Completing the square for a Coulomb potential with a 1/r⁶ core in five dimensions

(a) A particle in five dimensions has H = −∇² + V with V = 1/r⁶ − 12/r (ħ²/2m = 1). E₀ is its lowest energy with angular momentum ℓ = 1. Bound E₀ from below by factorizing H, and from above by a trial state.
(b) As in (a), with V = 2/r⁶ − 12/r.
(c) As in (a), with V = 9/r⁶ − 12/r.

Bounds are rounded outwards (lower ones down, upper ones up). Gaps, and the percentages by which bounds miss, come from the rounded numbers as printed.

(a) Writing ψ = rYf(r), with Y a spherical harmonic, makes f a radial function in 7 dimensions, with ∇²f = f″ + 6f′/r and weight r⁶.

For real W(r), integrating ‖f′ + Wf‖² by parts gives H = A†A + U, with A = d/dr + W and U = V + div W − W², where div W = W′ + 6W/r (it is enough to treat f that vanish near r = 0). As A†A ≥ 0, E₀ ≥ inf U, and a number lies under U if the difference can be written with no negative term.

With W = a, U = −a² + (6a − 12)/r + 1/r⁶, and inf U is largest near a = 1.90. For W = 9/5,
  div W = 54/(5r) and W² = 81/25
  U = −81/25 − 6/(5r) + 1/r⁶
  r⁶(U + 399/100) = 3r⁶/4 − 6r⁵/5 + 1 = (r − 4/3)²(3r⁴/4 + 4r³/5 + 4r²/5 + 32r/45 + 64/135) + 191/1215 ≥ 0
so E₀ ≥ −399/100 = −3.99.

Upper bound. The mean energy of any trial state is at least E₀. Take f = φ = r^(3/2) e^(−7r/3), so that f′/φ = 3/(2r) − 7/3. Averaging over the normalized φ², ⟨rⁿ⁺¹⟩/⟨rⁿ⟩ = 3(n + 10)/14, so ⟨1/r⁶⟩ = 16807/98415, ⟨1/r²⟩ = 49/162 and ⟨1/r⟩ = 14/27. Then
  kinetic = ⟨49/9 − 7/r + 9/(4r²)⟩ = 49/9 − 98/27 + 49/72 = 539/216
  potential = ⟨−12/r + 1/r⁶⟩ = −56/9 + 16807/98415 = −595553/98415
and E₀ ≤ 539/216 − 595553/98415 < −3.556.

So −3.990 ≤ E₀ ≤ −3.556, a gap of 12% of the binding energy. Numerically (uncertified) E₀ ≈ −3.6030. On the same scale the lower bound misses it by 11%, and the upper by 1.3%. In the numerical state, ⟨A†A⟩ makes up 30% of E₀ + 399/100 and ⟨U + 399/100⟩ the other 70%.

(b) With W = a, U = −a² + (6a − 12)/r + 2/r⁶, and inf U is largest near a = 1.83. For W = 7/4,
  div W = 21/(2r) and W² = 49/16
  U = −49/16 − 3/(2r) + 2/r⁶
  r⁶(U + 187/48) = 5r⁶/6 − 3r⁵/2 + 2 = (r − 3/2)²(5r⁴/6 + r³ + 9r²/8 + 9r/8 + 27/32) + 13/128 ≥ 0
so E₀ ≥ −187/48 > −3.90.

Upper bound. Take f = φ = r² e^(−5r/2), so that f′/φ = 2/r − 5/2. Averaging over the normalized φ², ⟨rⁿ⁺¹⟩/⟨rⁿ⟩ = (n + 11)/5, so ⟨1/r⁶⟩ = 625/6048, ⟨1/r²⟩ = 5/18 and ⟨1/r⟩ = 1/2. Then
  kinetic = ⟨25/4 − 10/r + 4/r²⟩ = 25/4 − 5 + 10/9 = 85/36
  potential = ⟨−12/r + 2/r⁶⟩ = −6 + 625/3024 = −17519/3024
and E₀ ≤ 85/36 − 17519/3024 = −10379/3024 < −3.43.

So −3.90 ≤ E₀ ≤ −3.43, a gap of 14% of the binding energy. Numerically (uncertified) E₀ ≈ −3.472. On the same scale the lower bound misses it by 12%, and the upper by 1.2%. In the numerical state, ⟨A†A⟩ makes up 36% of E₀ + 187/48 and ⟨U + 187/48⟩ the other 64%.

(c) With W = a, U = −a² + (6a − 12)/r + 9/r⁶, and inf U is largest near a = 1.61. For W = 3/2,
  div W = 9/r and W² = 9/4
  U = −9/4 − 3/r + 9/r⁶
  r⁶(U + 103/28) = 10r⁶/7 − 3r⁵ + 9 = (r − 7/4)²(10r⁴/7 + 2r³ + 21r²/8 + 49r/16 + 343/128) + 1625/2048 ≥ 0
so E₀ ≥ −103/28 > −3.68.

Upper bound. Take f = φ = r³ e^(−5r/2), so that f′/φ = 3/r − 5/2. Averaging over the normalized φ², ⟨rⁿ⁺¹⟩/⟨rⁿ⟩ = (n + 13)/5, so ⟨1/r⁶⟩ = 3125/133056, ⟨1/r²⟩ = 25/132 and ⟨1/r⟩ = 5/12. Then
  kinetic = ⟨25/4 − 15/r + 9/r²⟩ = 25/4 − 25/4 + 75/44 = 75/44
  potential = ⟨−12/r + 9/r⁶⟩ = −5 + 3125/14784 = −70795/14784
and E₀ ≤ 75/44 − 70795/14784 = −4145/1344 < −3.08.

So −3.68 ≤ E₀ ≤ −3.08, a gap of 19% of the binding energy. Numerically (uncertified) E₀ ≈ −3.122. On the same scale the lower bound misses it by 18%, and the upper by 1.3%. In the numerical state, ⟨A†A⟩ makes up 32% of E₀ + 103/28 and ⟨U + 103/28⟩ the other 68%.